Weighted Anderson clusters for the spin-½ Heisenberg sawtooth chain

Each cell n ∈ ℤ has spins aₙ and bₙ of length ½ (ħ = 1), and

H = Σₙ [aₙ·bₙ + bₙ·aₙ₊₁ + 0.25 aₙ·aₙ₊₁].

Bound the ground-state energy per cell, e, by sharing each coupling among its copies in a finite cluster, equally and then optimally.

Gaps come from the printed, rounded bounds.

If the translates of K add up to H, then e is at least K's lowest level. All bounds are verified and rounded outwards. On the consecutive sites a₁, b₁, a₂, equal shares give

K = a₁·b₁ + b₁·a₂ + (1/4) a₁·a₂.

For total spin ½, with a₁ + b₁ of length 0 or 1, the matrix is [[−3/4, 3√3/16], [3√3/16, −3/8]]. The sectors of K begin at −0.9375 for total spin ½ (2 multiplets) and 0.5625 for 3/2 (1). So e ≥ −0.9375.

On the consecutive sites a₁, b₁, a₂, b₂, a₃ (written a₁…a₃), equal shares give

K = (1/2) (a₁·b₁ + a₂·b₂ + b₁·a₂ + b₂·a₃) + (1/8) (a₁·a₂ + a₂·a₃).

The sectors of K begin at −0.9091 for total spin ½ (5 multiplets), −0.375 for 3/2 (4) and 0.5625 for 5/2 (1). The lowest is a root of 256λ³ + 272λ² + 6λ − 27. So e ≥ −0.910.

The lowest multiplet has ⟨a₁·b₁⟩ = −0.58 and ⟨a₂·b₂⟩ = −0.38; ⟨b₁·a₂⟩ = −0.38 and ⟨b₂·a₃⟩ = −0.58. To first order, moving part of a positive coupling to a copy with a higher mean raises the level. Optimizing and rounding gives

K = 0.4 a₁·b₁ + 0.6 a₂·b₂ + 0.6 b₁·a₂ + 0.4 b₂·a₃ + 0.125 a₁·a₂ + 0.125 a₂·a₃.

The sectors of K begin at −0.8852 for total spin ½, −0.493 for 3/2 and 0.5625 for 5/2. So e ≥ −0.886. This cluster's −0.884 in the table below uses the shares before rounding.

Matrix-product states of bond dimension χ give e ≤ −0.814 (χ = 2), −0.838 (χ = 4), −0.8416 (χ = 8) and −0.8420 (χ = 16 to 48). For 13 of the 23 clusters tried, picked by their results, the table has the lower bound with equal shares, that level's total spin, and the bound with optimized shares. A gap is the distance to −0.8420 as a fraction of |e| ≈ 0.8420.

cluster | spins | states | equal shares | total spin | gap | optimized | gap | time
a₁b₁a₂ | 3 | 8 | −0.9375 | ½ | 11% | −0.9375 | 11% | 0.01 s
a₁…b₂ | 4 | 16 | −0.9375 | 0 | 11% | −0.9375 | 11% | 0.01 s
a₁…a₃ | 5 | 32 | −0.910 | ½ | 8.1% | −0.884 | 5.0% | 0.01 s
a₁…b₃ | 6 | 64 | −0.903 | 0 | 7.2% | −0.884 | 5.0% | 0.02 s
a₁…a₄ | 7 | 128 | −0.894 | ½ | 6.2% | −0.86501 | 2.7% | 0.03 s
a₁…b₄ | 8 | 256 | −0.888 | 0 | 5.5% | −0.86501 | 2.7% | 0.1 s
a₁…a₅ | 9 | 512 | −0.885 | ½ | 5.1% | −0.857 | 1.8% | 0.1 s
a₁…b₅ | 10 | 1024 | −0.880 | 0 | 4.5% | −0.857 | 1.8% | 0.3 s
a₁…a₆ | 11 | 2048 | −0.878 | ½ | 4.3% | −0.853 | 1.3% | 0.4 s
a₁…b₆ | 12 | 4096 | −0.874 | 0 | 3.8% | −0.853 | 1.3% | 2 s
a₁…a₇ | 13 | 8192 | −0.873 | ½ | 3.7% | −0.8495 | 0.89% | 2 s
b₁…b₇ | 13 | 8192 | −0.883 | ½ | 4.9% | −0.8495 | 0.89% | 1 s
a₁…b₇ | 14 | 16384 | −0.870 | 0 | 3.3% | −0.8495 | 0.89% | 9 s

So −0.8495 ≤ e ≤ −0.8420. The lower bound comes from the row a₁…a₇, by a separate certificate that is not printed. Optimized, a₁…a₄ already beats the −0.870 of 14 spins with equal shares. On a₁…a₆ optimizing gains 0.025. With the rest kept equal, reweighting aₙ·bₙ and bₙ·aₙ₊₁ alone recovers 99% of the unrounded gain; aₙ·aₙ₊₁ alone, 0.3% (separate gains need not add up).

On a₁…a₇, the rounded shares below, listed from left to right, prove e ≥ −0.8497. This cluster's −0.8495 in the table above uses the shares before rounding. At the optimum, some state of the lowest level gives all copies of a term one mean. The means are uncertified.

term | copies' means at equal shares | new shares | common mean at the optimum | trial state
aₙ·bₙ | −0.65, −0.54, −0.48, −0.43, −0.37, −0.29 | 0.03, 0.15, 0.26, 0.28, 0.2, 0.08 | −0.447 | −0.442
bₙ·aₙ₊₁ | −0.29, −0.37, −0.43, −0.48, −0.54, −0.65 | 0.08, 0.2, 0.28, 0.26, 0.15, 0.03 | −0.447 | −0.442
aₙ·aₙ₊₁ | 0.19, 0.19, 0.18, 0.18, 0.19, 0.19 | 0.01, 0.05, 0.06, 0.07, 0.05, 0.01 | 0.176 | 0.171

Periodic rings have the uncertified energies per cell −0.8522 for 6 cells (below [−0.8495, −0.8420]), −0.849472 for 7 (inside) and −0.8477 for 8 (inside).

With coupling J on aₙ·aₙ₊₁, the cluster a₁…a₃ has these rounded best shares. The upper bounds use χ ≤ 16.

J | equal-share bound | shares of aₙ·bₙ | bₙ·aₙ₊₁ | aₙ·aₙ₊₁ | e ≥ | e ≤
0.125 | −0.937 | 0.3, 0.7 | 0.7, 0.3 | 0.0625, 0.0625 | −0.911 | −0.863
0.375 | −0.882 | 0.375, 0.625 | 0.625, 0.375 | 0.1875, 0.1875 | −0.859 | −0.821
0.5 | −0.856 | 0.4, 0.6 | 0.6, 0.4 | 0.25, 0.25 | −0.836 | −0.801
0.75 | −0.803 | 0.45, 0.55 | 0.55, 0.45 | 0.375, 0.375 | −0.791 | −0.766